Barta's bound for the XXZ model on a 12-site fragment of the honeycomb lattice

For 12 spins 1/2, H = Σ (SᵢˣSⱼˣ + SᵢʸSⱼʸ + 0.5 SᵢᶻSⱼᶻ) over 12 bonds: 1–2, 2–3, 2–5, 4–5, 4–6, 5–7, 6–8, 7–9, 8–9, 9–10, 10–11, 10–12. Bound the lowest energy E with total Sᶻ = 0, and the step from E to the lowest energy with Sᶻ = 1.

Bounds are rounded outwards (lower ones down, upper ones up) unless marked “about”, and the stars' minima are rounded down. Errors and the step's range come from the printed bounds.

Rotating the sublattice {2,4,7,8,10} by π about z (Marshall) makes every exchange element −1/2, so E ≥ min Hψ/ψ for any ψ > 0 on the 924 configurations with 6 spins down. If a counts antiparallel bonds, ψ = 1 has Hψ/ψ = 1.5 − 0.75a. As a is at most 11 and averages 12×2×6×6/(12×11) = 72/11, −6.75 ≤ E ≤ −3.409.

Take ψ = tᵃ with t = 1.26. Exchanging an antiparallel bond's spins adds −½t^(the change in a) to the diagonal energy. The worst configuration at each a:
a | configurations | down spins of the worst | Hψ/ψ
11 | 12 | {1,3,4,7,8,10} | −1.25 − ½(2 + 2t⁻¹ + 4t⁻² + 2t⁻³ + t⁻⁴) ≥ −5.002
10 | 10 | {1,3,5,6,7,10} | −1 − ½(t + 1 + t⁻¹ + 7t⁻²) ≥ −4.732
9 | 72 | {1,3,4,6,7,10} | −0.75 − ½(t² + t + 2 + 2t⁻¹ + 3t⁻²) ≥ −4.913
8 | 204 | {1,3,4,6,9,10} | −0.5 − ½(t³ + t + 5 + t⁻¹) ≥ −5.028
7 | 168 | {1,2,4,5,9,10} | −0.25 − ½(2t² + 2t + 2 + t⁻¹) ≥ −4.495
6 | 192 | {1,2,5,6,8,11} | −½(t³ + 2t² + t + 1 + t⁻¹) ≥ −4.115
5 | 176 | {1,3,6,7,8,9} | 0.25 − ½(t⁴ + t³ + t² + 2) ≥ −3.805
4 | 64 | {1,2,5,7,8,9} | 0.5 − ½(t⁴ + t³ + 2t²) ≥ −3.349
3 | 20 | {1,2,4,5,6,8} | 0.75 − ½(2t³ + t²) ≥ −2.045
2 | 6 | {4…9} | 1 − ½(2t⁴) ≥ −1.521
So E ≥ −5.028. Raising t worsens the row a = 8, and lowering it a = 11. Numerically, those values of a hold 33% and 17% of the true state's weight.

For comparison, a star of d bonds with Sᶻ = m has its lowest level at −Δ/4 − ½√((d+1)²/4 + (Δ² − 1)m²) if |m| ≤ (d − 1)/2, where Δ = 0.5 is the zz coupling. Its polarized states, at Δd/4, lie higher. H is the sum of the stars of 2 and 3 bonds around {2,4,7,8,10}, with the minima −0.125 − ½√(1.5² − 0.75×0.5²) and −0.125 − 4/4, so E ≥ −3×0.844 − 2×1.125 = −4.782.

The eigenvector certifies −4.28589 ≤ E ≤ −4.28588. Barta's and Rayleigh's bounds, each optimized, with parameters counted after symmetry and errors relative to that upper end:
  tᵃ (1 parameter): −5.018 (17%) and −4.150 (3.2%)
  a factor per bond (5 parameters): −4.586 (7.0%) and −4.197 (2.1%)
  + pairs at distance 2 (13 parameters): −4.458 (4.0%) and −4.249 (0.86%)
  + all pairs (20 parameters): −4.398 (2.6%) and −4.270 (0.37%)
Rayleigh's best t is about 1.419, and at its unrounded value Barta's bound is about −5.5.

With 5 spins down, such functions give [−4.37, −4.2501]. So by them alone the step lies between −4.37 + 4.27 = −0.1 and −4.2501 + 4.398 = 0.1479, which doesn't even show its sign. That sector's eigenvector certifies [−4.25434, −4.25433], and the two eigenvectors narrow the difference to [0.03154, 0.03156].